Casimir bounds for a Heisenberg magnet on an infinite decorated chain of four sites per cell

Site i has spin sᵢ and spin vector Sᵢ (ħ = 1). H is the sum of h over all shifts of the site numbers by multiples of 4. Enclose the ground-state energy per cell, e₀, for
  (a) h = 2S₁·S₂ + 2S₁·S₃ + S₂·S₃ + 3S₂·S₄ + S₃·S₄ + 3S₃·S₅ + S₄·S₆, with all spins 1/2
  (b) h = 3S₁·S₂ + 3S₁·S₃ + S₂·S₃ + 2S₂·S₄ + 3S₃·S₄ + 3S₃·S₅ + 3S₄·S₆, with spin 3/2 on sites 1, 3 and 4; 2 on site 2
  (c) h = 3S₁·S₂ − S₁·S₃ + 2S₂·S₃ + 2S₂·S₄ − S₃·S₄ + 3S₃·S₅ − S₄·S₆, with spin 1 on site 1; 1/2 on sites 2, 3 and 4

Bounds are rounded outwards (lower ones down, upper ones up). Percentages come from the rounded numbers as printed.

(a) Giving each term its own lowest eigenvalue, e₀ ≥ −39/4. Larger blocks can do better, and the addition of angular momenta solves some of them. Translates of a term count as the same term.

If the spins of two groups of sites add up to p ≥ q, the scalar product of their spin vectors is at least −q(p + 1). Allowing stars (a site with some of its neighbours), write h as the sum of the left sides in
  S₅·S₃ ≥ −(1/2)·(3/2) = −3/4
  2S₂·S₄ ≥ −2·(1/2)·(3/2) = −3/2
  S₅·(S₃ + S₆ + S₇) ≥ −(1/2)·(5/2) = −5/4
  S₆·(S₄ + S₅ + S₈) ≥ −5/4
  S₃·(S₁ + S₂ + S₄ + S₅) ≥ −(1/2)·3 = −3/2
The shared terms add up: 1 + 1 + 1 = 3 for S₃·S₅; 2 + 1 = 3 for S₂·S₄; 1 + 1 = 2 for S₁·S₂, S₁·S₃. So e₀ ≥ −25/4 = −6.25.

Over all pairs of a group with total spin S, Σ Sᵢ·Sⱼ = [S(S+1) − Σ sᵢ(sᵢ+1)]/2. Allowing fully connected groups, write h as the sum of the left sides in
  S₅·S₃ ≥ −3/4
  S₂·S₄ ≥ −3/4
  2S₅·(S₃ + S₆ + S₇) ≥ −2·(1/2)·(5/2) = −5/2
  S₆·(S₄ + S₈) ≥ −(1/2)·2 = −1
  S₂·S₃ + S₂·S₄ + S₃·S₄ ≥ (3/4 − 3·(3/4))/2 = −3/4
Here 1 + 2 = 3 for S₃·S₅; 1 + 1 + 1 = 3 for S₂·S₄. So e₀ ≥ −23/4 = −5.75. Allowing bipartite blocks (two groups with every bond between them) gains nothing.

For an upper bound, take the state, repeated every four sites, with
  the singlets S₂·S₄ = S₃·S₅ = −3/4
A bond between separate factors of the state gives ⟨Sᵢᶻ⟩⟨Sⱼᶻ⟩. This gives ⟨h⟩ = 3·(−3/4) + 3·(−3/4) = −9/2 = −4.5.

Hence −5.75 ≤ e₀ ≤ −4.5, a gap of 28% of the trial energy's depth below the spectrum's mean (at 0). A ring of 12 sites gives −4.911 (uncertified).

(b) Term by term, e₀ ≥ −297/4.

Allowing stars, write h as the sum of the left sides in
  (5/2)S₅·(S₃ + S₆ + S₇) ≥ −(5/2)·(3/2)·6 = −45/2
  (1/2)S₆·(S₄ + S₅ + S₇ + S₈) ≥ −(1/2)·2·7 = −7
  (1/2)S₃·(S₁ + S₂ + S₄ + S₅) ≥ −(1/2)·(3/2)·(15/2) = −45/8
  S₄·(S₃ + S₆) ≥ −(3/2)·(9/2) = −27/4
  (3/2)S₄·(S₂ + S₃ + S₆) ≥ −(3/2)·(3/2)·(13/2) = −117/8
Here 5/2 + 1/2 = 3 for S₃·S₅, S₁·S₂, S₁·S₃; 1/2 + 1 + 3/2 = 3 for S₄·S₆, S₃·S₄; 1/2 + 1/2 = 1 for S₂·S₃; 1/2 + 3/2 = 2 for S₂·S₄. So e₀ ≥ −113/2 = −56.5.

Allowing fully connected groups, write h as the sum of the left sides in
  S₆·S₄ ≥ −(3/2)·3 = −9/2
  2S₅·(S₃ + S₆ + S₇) ≥ −2·(3/2)·6 = −18
  S₃·(S₄ + S₅) ≥ −(3/2)·4 = −6
  2S₄·(S₂ + S₃ + S₆) ≥ −2·(3/2)·(13/2) = −39/2
  S₁·S₂ + S₁·S₃ + S₂·S₃ ≥ (0 − 2·(15/4) − 6)/2 = −27/4
Here 1 + 2 = 3 for S₄·S₆, S₃·S₄; 2 + 1 = 3 for S₃·S₅, S₁·S₂, S₁·S₃. So e₀ ≥ −219/4 = −54.75. Allowing bipartite blocks gains nothing.

For an upper bound, take the state, repeated every eight sites, with
  S₃ + S₆ + S₇ + S₁₀ (spin 7) and S₅ + S₈ (spin 3) coupled to spin 4 up, with scalar product −24 and ⟨S₃ᶻ⟩ = ⟨S₇ᶻ⟩ = 48/35, ⟨S₅ᶻ⟩ = ⟨S₈ᶻ⟩ = −6/5, ⟨S₆ᶻ⟩ = ⟨S₁₀ᶻ⟩ = 64/35
  S₁ᶻ = S₄ᶻ = −3/2
In a group of sites at its largest spin p, Sᵢ acts as sᵢ/p times the group's spin, and an inner bond gives sᵢsⱼ. The moments follow from a rule: if spins p and q are coupled to total spin S with Sᶻ = S, the first has the mean z component [S(S+1) + p(p+1) − q(q+1)]/(2S + 2). Two cells give e₀ ≤ [3·(−3/2)·(64/35) + 3·(−3/2)·(48/35) + (64/35)·(48/35) + 2·(64/35)·(−3/2) + 3·(48/35)·(−3/2) + 3·(−18/7) + 3·(−3/2)·(64/35) + 3·(−24/7) + 3·(−18/7) + 3 + 2·(−24/7) + 3·(−18/7) + 3·(48/35)·(−3/2) + 3·(−24/7)]/2 ≤ −42.7604.

Hence −54.75 ≤ e₀ ≤ −42.7604, a gap of 28% of the trial energy's depth below the spectrum's mean (at 0).

(c) Term by term, e₀ ≥ −10.

Allowing stars, write h as the sum of the left sides in
  −S₁·S₃ ≥ −1/2
  −S₃·S₄ ≥ −1/4
  −S₄·S₆ ≥ −1/4
  2S₅·S₃ ≥ −2·(1/2)·2 = −2
  S₅·(S₃ + S₆) ≥ −1·2 = −2
  2S₂·(S₁ + S₃ + S₄) ≥ −2·(1/2)·3 = −3
Here 2 + 1 = 3 for S₃·S₅; 1 + 2 = 3 for S₁·S₂. So e₀ ≥ −8. Allowing fully connected groups gains nothing. Allowing bipartite blocks gains nothing.

For an upper bound, take the state, repeated every eight sites, with
  S₅ + S₈ (spin 3/2) and S₃ + S₄ + S₆ (spin 3/2) coupled to spin 0, with scalar product −15/4
  S₉ and S₇ + S₁₀ (spin 1) coupled to spin 0, with scalar product −2
Two cells give e₀ ≤ [3·(−1) − 1/4 + 3·(−5/6) − 1/4 + 3·(−5/6) + 2·(−5/12) + 3·(−1)]/2 = −37/6 ≤ −6.1666.

Hence −8 ≤ e₀ ≤ −6.1666, a gap of 30% of the trial energy's depth below the spectrum's mean (at 0). A ring of 12 sites gives −6.847.